Choosing moments to bound the energy of a seven-site cluster with 10 bonds in the Hubbard model

The seven sites have one orbital each, and the 10 bonds are 1–2–…–7, 1–4, 2–4, 2–5 and 5–7. The Hamiltonian is H = −t Σ hᵢⱼ + U Σ nᵢ↑nᵢ↓, where hᵢⱼ = Σσ (c†ᵢσ cⱼσ + h.c.) hops along a bond. Here t = 1 and U = 2, so energies are in units of t.

E₀ is the lowest energy of this finite lattice model with seven electrons. Which of eight families of constraints raise a lower bound on it most?

Bounds are rounded outwards (lower ones down, upper ones up). Unless stated otherwise, gaps and percentages come from the printed numbers.

The one-electron levels are −3.161, −1.692, 0, 0.692, 1 (twice) and 2.161, so seven free electrons leave an open shell, with one in the orbital at 0.692, at a total of −9.01. With the interaction, the best determinant found gives E₀ ≤ −5.3802, and a Lanczos vector of spin 1/2 over 1225 determinants gives E₀ ≤ −5.6696. Their difference, 0.2894, serves as the correlation energy.

A ground state chosen with total Sᶻ = ½ makes the matrix ⟨A†B⟩ positive semidefinite for A, B in any list of operators, and has ⟨A†(Σnᵢ − 7)⟩ = ⟨A†(Sᶻ − ½)⟩ = 0, so the least ⟨H⟩ under these conditions is a lower bound. The first list has 1, cᵢσ, nᵢ, nᵢ↑nᵢ↓, cᵢ↑cᵢ↓, the spins Sᵢ and their adjoints. Averaging over the eight permutations of the sites that preserve H leaves 120 unknown moments, and the bound is −8.1232. No state has the optimal moments found. They make site 5 empty, single and double with probabilities p₀ = 0.000, p₁ = 1.000 and p₂ = 0.000, for which Cauchy–Schwarz limits √(⟨h₂₅⟩² + ⟨h₄₅⟩² + ⟨h₅₆⟩² + ⟨h₅₇⟩²) to √(8p₁)(√p₀ + √p₂) = 0.00, yet they have √(0.621² + 0.621² + 0.864² + 0.864²) = 1.50.

At site 2 the equations of motion are
  [c₂↑, H] = −c₁↑ − c₃↑ − c₄↑ − c₅↑ + 2n₂↓c₂↑,
  [n₂↓c₂↑, H] = 2n₂↓c₂↑ − (n₂↓c₁↑ − S⁻₂c₁↓ + c†₁↓c₂↑c₂↓) − (n₂↓c₃↑ − S⁻₂c₃↓ + c†₃↓c₂↑c₂↓) − (n₂↓c₄↑ − S⁻₂c₄↓ + c†₄↓c₂↑c₂↓) − (n₂↓c₅↑ − S⁻₂c₅↓ + c†₅↓c₂↑c₂↓).
They suggest some of these eight candidates, each taken together with adjoints, spin-rotated images and i ↔ j:
- Hubbard operators: nᵢ↓cᵢ↑ on the 7 sites
- bond hops: c†ᵢσ cⱼσ′ on the 10 bonds
- spin-dressed electrons: Sᶻᵢcⱼ↑ + S⁻ᵢcⱼ↓ on the 10 bonds
- pair-dressed holes: c†ⱼ↓cᵢ↑cᵢ↓ on the 10 bonds
- electron triples: cᵢ↑cᵢ↓cⱼ↑ on the 10 bonds
- spin-dressed Hubbard operators: Sᶻᵢ(nⱼ↓ − ½)cⱼ↑ + S⁻ᵢ(nⱼ↑ − ½)cⱼ↓ on the 10 bonds
- distant spin dressings: Sᶻᵢcₖ↑ + S⁻ᵢcₖ↓ on the 7 pairs i, k two bonds apart
- two-site density matrices: ρ ⪰ 0 on the 10 bonds

Each round tries every candidate left. The table gives the share of the remaining gap that it closes, and the best is kept. A row ends when its family is kept. We stop after six rounds. Figures for sets whose bounds aren't printed use unrounded values.

candidate | round 1 | round 2 | round 3 | round 4 | round 5 | round 6
Hubbard operators | 64% | 42%
bond hops | 68%
spin-dressed electrons | 0% | 30% | 56%
pair-dressed holes | 30% | 12% | 8% | 37%
electron triples | 0% | 31% | 18% | 19% | 15% | 15%
spin-dressed Hubbard operators | 0% | 0% | 6% | 24% | 15% | 23%
distant spin dressings | 0% | 2% | 9% | 29% | 32%
two-site density matrices | 35% | 10% | 25% | 6% | 8% | 7%

round | added | moments | largest block | seconds for the kept set | E₀ ≥ | gap/correlation energy
1 | bond hops | 338 | 27 | 0.2 | −6.4582 | 272%
2 | Hubbard operators | 370 | 27 | 0.2 | −6.1282 | 158%
3 | spin-dressed electrons | 515 | 27 | 0.3 | −5.8735 | 70%
4 | pair-dressed holes | 728 | 27 | 0.7 | −5.7985 | 45%
5 | distant spin dressings | 954 | 29 | 1.3 | −5.7577 | 30%
6 | spin-dressed Hubbard operators | 1347 | 37 | 2.5 | −5.7373 | 23%

The electron triples work together with the bond hops: they raise the bound by under 0.001 in round 1, but by 0.245 in round 2. Once the bond hops are in, the gain from Hubbard operators falls from 1.571 to 0.3300. Leaving one family out of the final set multiplies its gap by 1.37 (bond hops), 5.8 (Hubbard operators), 4.9 (spin-dressed electrons), 1.51 (pair-dressed holes), 1.62 (distant spin dressings) and 1.30 (spin-dressed Hubbard operators).

Here are some uncertified moments of the optima found, beside the symmetry-averaged trial state's. Some spin correlations are left out.

moment | round 1 | round 2 | round 6 | trial state
⟨n₁⟩ | 1.109 | 1.056 | 1.164 | 1.352
⟨n₂⟩ | 0.990 | 0.935 | 0.924 | 0.707
⟨n₅⟩ | 0.925 | 0.961 | 0.952 | 1.089
⟨n₆⟩ | 0.940 | 1.029 | 0.937 | 0.897
⟨n₁↑n₁↓⟩ | 0.164 | 0.115 | 0.221 | 0.390
⟨n₂↑n₂↓⟩ | 0.092 | 0.121 | 0.148 | 0.088
⟨n₅↑n₅↓⟩ | 0.119 | 0.127 | 0.147 | 0.192
⟨n₆↑n₆↓⟩ | 0.106 | 0.134 | 0.125 | 0.116
⟨h₁₂⟩ | 0.788 | 0.750 | 0.742 | 0.758
⟨h₂₄⟩ | 0.545 | 0.765 | 0.791 | 1.367
⟨h₂₅⟩ | 0.743 | 0.684 | 0.677 | 0.598
⟨h₅₆⟩ | 0.884 | 0.868 | 0.832 | 0.603
⟨h₆₇⟩ | 1.190 | 0.992 | 1.230 | 1.631
⟨S₁·S₂⟩ | – | – | −0.116 | −0.061
⟨S₂·S₄⟩ | – | – | −0.054 | −0.237
⟨S₂·S₅⟩ | – | – | −0.106 | −0.041
⟨S₅·S₆⟩ | – | – | −0.110 | −0.021
⟨S₆·S₇⟩ | – | – | −0.272 | −0.421

With the multipliers checked in interval arithmetic, the families kept give −5.7373 ≤ E₀ ≤ −5.6696. For other values of U, here is the bracket with the first list and Hubbard operators, and the share of it that one more family closes.

U | −8 | −2 | 1 | 4 | 8 | 16
E₀ ≤ | −28.705 | −13.220 | −7.208 | −4.091 | −2.482 | −1.335
E₀ ≥ | −29.830 | −13.469 | −7.383 | −5.310 | −3.674 | −2.142
bond hops | 26% | 41% | 62% | 46% | 39% | 32%
spin-dressed electrons | 24% | 40% | 84% | 78% | 81% | 84%
pair-dressed holes | 42% | 44% | 24% | 16% | 10% | 6%
electron triples | 0% | 0% | 0% | 0% | 0% | 0%
spin-dressed Hubbard operators | 11% | 9% | 16% | 23% | 37% | 71%
distant spin dressings | 6% | 12% | 22% | 10% | 8% | 5%
two-site density matrices | 35% | 27% | 20% | 28% | 29% | 29%